Frustrating spins 5/2 on a bow tie

All 5 sites have spin s = 5/2. H = Σ J Sᵢ·Sⱼ over 6 bonds:
J = 2 on 1–3, 1–4, 1–5
J = 1 on 2–3
J = x on 1–2, 4–5
As x rises from 0, bound the first point x* at which the ground state's total spin changes.

Bounds are rounded outwards (lower ones down, upper ones up), and the intercepts and slopes of the states' lines are rounded up. Percentages come from the printed bounds.

Write H = A + xB. For x ≤ 0, Lieb–Mattis applies to the sublattices {1,2} and {3,4,5}, of spins 2×5/2 = 5 and 3×5/2 = 15/2, so S = 5/2. Let E be the lowest energy with S = 5/2, and F that of the other 12 sectors. Certified diagonalization (<0.1 s) gives, at x = 0:
S | multiplets | energy ≥ | slope ⟨B⟩ ≤
1/2 | 45 | −40.094 | 3.428
3/2 | 84 | −45.000 | 7.413
5/2 | 111 | −49.932 | 12.400
7/2 | 120 | −48.649 | 11.123
9/2 | 115 | −46.850 | 9.479
11/2 | 100 | −44.400 | 7.474
The 7 sectors left out have energy ≥ −41.121.

Split B into solvable pieces:
  S₁·S₂ ≥ −(5/2)×(5/2 + 1) = −8.75
  S₄·S₅ ≥ −(5/2)×(5/2 + 1) = −8.75
So B ≥ −8.75 − 8.75 = −17.5. By Weyl, F ≥ −48.649 − 17.5x while E's state at x = 0 gives E ≤ −49.931 + 12.4x, so x* ≥ 1.282/29.9 ≥ 0.0428.

E and F are concave, so they lie above their chords and below their states' lines ⟨A⟩ + x⟨B⟩. The spin holds while one of E's lines is under F's chords, and has changed once one of F's lines is under E's chords. A coarse scan first finds the spin changed at x = 1, so start there.
x = 1: E ≥ −38.189 with line −42.948 + 4.761x, and F ≥ −38.567 (S = 9/2) with line −45.522 + 6.956x.
  −49.931 + 12.4x minus F's chord is −1.282 at 0 and 1.036 at 1, so x* ≥ 1×1.282/2.318 ≥ 0.55.
  −45.522 + 6.956x minus E's chord is 4.41 at 0 and −0.377 at 1, so x* ≤ 1×4.41/4.787 ≤ 0.93.
x = 0.7: E ≥ −41.278 with line −49.895 + 12.312x, and F ≥ −41.162 (S = 7/2) with line −48.293 + 10.189x.
  [0, 0.7] is safe: at worst, at 0.7, −41.276 < −41.162.
  −49.895 + 12.312x minus F's chord is −0.1146 at 0.7 and 0.984 at 1, so x* ≥ 0.7 + 0.3×0.1146/1.0986 ≥ 0.73.
  −45.522 + 6.956x minus E's chord is 0.6252 at 0.7 and −0.377 at 1, so x* ≤ 0.7 + 0.3×0.6252/1.0022 ≤ 0.89.
x = 0.8: E ≥ −40.048 with line −49.878 + 12.289x, and F ≥ −40.151 (S = 7/2) with line −48.161 + 10.014x.
  −49.878 + 12.289x minus F's chord is −0.1137 at 0.7 and 0.1042 at 0.8, so x* ≥ 0.7 + 0.1×0.1137/0.2179 ≥ 0.7521.
  −48.161 + 10.014x minus E's chord is 0.1268 at 0.7 and −0.1018 at 0.8, so x* ≤ 0.7 + 0.1×0.1268/0.2286 ≤ 0.7555.
x = 0.754: E ≥ −40.6129 with line −49.8866 + 12.2996x, and F ≥ −40.6135 (S = 7/2) with line −48.2254 + 10.0955x.
  −49.8866 + 12.2996x minus F's chord is −0.11488 at 0.7 and 0.0007984 at 0.754, so x* ≥ 0.7 + 0.054×0.11488/0.1156784 ≥ 0.7536.
  −48.2254 + 10.0955x minus E's chord is 0.11945 at 0.7 and −0.000493 at 0.754, so x* ≤ 0.7 + 0.054×0.11945/0.119943 ≤ 0.7538.

So 0.7536 ≤ x* ≤ 0.7538. The width is 0.027% of the lower end, and Weyl's bound reached 5.7% of that end. To first order in x, S = 3/2 would cross at (−45 + 49.932)/(12.4 − 7.413) ≈ 0.989. Classical spins start to cant near 0.667. Further diagonalization finds a ground state with S = 7/2 at x = 0.756; S = 9/2 at x = 1 and 1.5; S = 7/2 or 9/2 (tied to rounding) at x = 2; S = 7/2 at x = 3; S = 5/2 at x = 5 and 10.